Stability against breakup of p π⁺ μ⁺ K⁻ μ⁻

Five point charges move in continuous three-dimensional space, with H = Σ pᵢ²/2mᵢ + Σᵢ<ⱼ qᵢqⱼ/rᵢⱼ and ħ = 1. Particles 1 to 5 are p, K⁻, π⁺, μ⁺, μ⁻, with charges +1, −1, +1, +1, −1 and masses 8.88, 4.672, 1.321, 1, 1 in muon masses, so that energies are in muonic hartree. Only Coulomb forces act, and nothing decays. E is the bottom of the spectrum, at zero total momentum. Labels such as 12 name groups of particles. Is there a bound state, and by how much?

All bounds are rounded outwards (lower ones down, upper ones up). Percentages come from the printed numbers and, except the first trial function's, are rounded down.

By the HVZ theorem the continuum starts at the lowest breakup into two fragments. A trial energy proves binding only against lower bounds on those. A fragment with no attraction counts as 0, and a pair with attraction −g/r and ν = 1/mᵢ + 1/mⱼ has −g²/(2ν). Triples are bounded below by a verified local energy (Barta) or by their pairs, and quadruples by a splitting into triples. Upper bounds come from Gaussians or from their own breakups. Rounded outwards:
12 (p K⁻): g = 1, ν = 1/8.88 + 1/4.672, energy [−1.5306730, −1.5306729]
15 (p μ⁻): g = 1, ν = 1/8.88 + 1, energy [−0.4493928, −0.4493927]
23 (K⁻ π⁺): g = 1, ν = 1/4.672 + 1/1.321, energy [−0.5149101, −0.5149100]
24 (K⁻ μ⁺): g = 1, ν = 1/4.672 + 1, energy [−0.4118477, −0.4118476]
35 (π⁺ μ⁻): g = 1, ν = 1/1.321 + 1, energy [−0.2845757, −0.2845756]
45 (μ⁺ μ⁻): g = 1, ν = 2, energy −0.25
123 (p K⁻ π⁺): [−1.5332400, −1.5306729], not shown to be below its pair 12
124 (p K⁻ μ⁺): [−1.5336400, −1.5306729], not shown to be below its pair 12
125 (p K⁻ μ⁻): [−1.5334400, −1.5306729], not shown to be below its pair 12
135 (p π⁺ μ⁻): [−0.4502850, −0.4493927], not shown to be below its pair 15
145 (p μ⁺ μ⁻): [−0.4501450, −0.4493927], not shown to be below its pair 15
234 (K⁻ π⁺ μ⁺): [−0.5164550, −0.5149100], not shown to be below its pair 23
235 (K⁻ π⁺ μ⁻): [−0.5160550, −0.5149100], not shown to be below its pair 23
245 (K⁻ μ⁺ μ⁻): [−0.4125800, −0.4118476], not shown to be below its pair 24
345 (π⁺ μ⁺ μ⁻): [−0.2882300, −0.2862863], at least 0.60% below its pair 35
1234 (p K⁻ π⁺ μ⁺): [−1.5335501, −1.5306729]
1235 (p K⁻ π⁺ μ⁻): [−1.8376176, −1.8152485]
1245 (p K⁻ μ⁺ μ⁻): [−1.7961888, −1.7806729]
1345 (p π⁺ μ⁺ μ⁻): [−0.5035988, −0.4493927]
2345 (K⁻ π⁺ μ⁺ μ⁻): [−0.8622901, −0.7695004]

The breakups are:
fragments | their charges | energy
345 + 12 | +1, 0 | [−1.8189030, −1.8169592]
124 + 35 | +1, 0 | [−1.8182157, −1.8152485]
1235 + 4 | 0, +1 | [−1.8376176, −1.8152485]
123 + 45 | +1, 0 | [−1.7832400, −1.7806729]
1245 + 3 | 0, +1 | [−1.7961888, −1.7806729]
125 + 34 | −1, +2 | [−1.5334400, −1.5306729]
1234 + 5 | +2, −1 | [−1.5335501, −1.5306729]
234 + 15 | +1, 0 | [−0.9658478, −0.9643027]
145 + 23 | +1, 0 | [−0.9650551, −0.9643027]
135 + 24 | +1, 0 | [−0.8621327, −0.8612403]
2345 + 1 | 0, +1 | [−0.8622901, −0.7695004]
235 + 14 | −1, +2 | [−0.5160550, −0.5149100]
1345 + 2 | +2, −1 | [−0.5035988, −0.4493927]
245 + 13 | −1, +2 | [−0.4125800, −0.4118476]
134 + 25 | +3, −2 | 0
The threshold is in [−1.8376176, −1.8169592].

A first trial function is exp(−Σ aᵢⱼrᵢⱼ²), with a₁₂ = 2.7, a₁₅ = 0.0015, a₂₃ = 0.0020, a₂₄ = 0.0013, a₃₅ = 0.091, a₄₅ = 4.8×10⁻⁴ and the rest zero. Its kinetic energy is (3/2)Σaν ≈ (3/2)(2.7 × 0.3267 + 0.0015 × 1.113 + 0.0020 × 0.9710 + 0.0013 × 1.214 + 0.091 × 1.757 + 4.8×10⁻⁴ × 2) ≈ 1.572. Each ⟨1/r⟩ is √(8/(πΩ)), where Ω is the pair's resistance in a network of conductances aᵢⱼ: Ω₁₂ = 0.3702, Ω₁₃ = 262.4, Ω₁₄ = 581.2, Ω₁₅ = 262.8, Ω₂₃ = 262.3, Ω₂₄ = 580.9, Ω₂₅ = 262.7, Ω₃₄ = 704.5, Ω₃₅ = 10.87, Ω₄₅ = 701.9. The potential energy is −2.623 + 0.09851 + 0.06619 − 0.09844 − 0.09853 − 0.06621 + 0.09846 + 0.06012 − 0.4840 − 0.06023 ≈ −3.107. The total, about −1.535, is 16% short of −1.8376176.

Sums of such Gaussians, with every aᵢⱼ locally optimized as a random search adds terms, under a growing cap on their widths, give in ball arithmetic the upper bounds U. Margins are relative, and rounded down.
Gaussians | U | margin below −1.8376176 | below −1.8169592 (no proof) | seconds
1 | −1.53584 | −16.5% | −15.5% | 0.2
4 | −1.78824 | −2.69% | −1.59% | 1.1
12 | −1.81261 | −1.37% | −0.240% | 3.1
35 | −1.8148121 | −1.25% | −0.119% | 6.4
100 | −1.8167922 | −1.14% | −0.00920% | 13
300 | −1.8169635 | −1.13% | 2.36×10⁻⁴% | 48

The best U is 4.3×10⁻⁶ below the fragments' own upper bound, but two upper bounds prove nothing. Binding stays unproved until 345 + 12, 124 + 35 and 1235 + 4 can be shown to lie above −1.8169635. A separate splitting of H into triples gives E ≥ −2.0724, so the binding energy is at most 0.256.

In the last trial state (⟨1/r⟩ is rounded so as to raise the energy, and ⟨r⟩ is uncertified):
pairs | qᵢqⱼ | ⟨1/r⟩ | ⟨r⟩ | ⟨r⟩ of the pair alone
12 | −1 | 3.0613 | 0.490 | 0.490
13 | +1 | 0.0067521 | 189 | –
14 | +1 | 0.0067439 | 189 | –
15 | −1 | 0.0067521 | 189 | 1.67
23 | −1 | 0.0067520 | 189 | 1.46
24 | −1 | 0.0067438 | 189 | 1.82
25 | +1 | 0.0067522 | 189 | –
34 | +1 | 0.12323 | 13.2 | –
35 | −1 | 0.51446 | 3.14 | 2.64
45 | −1 | 0.18136 | 12.4 | 3.00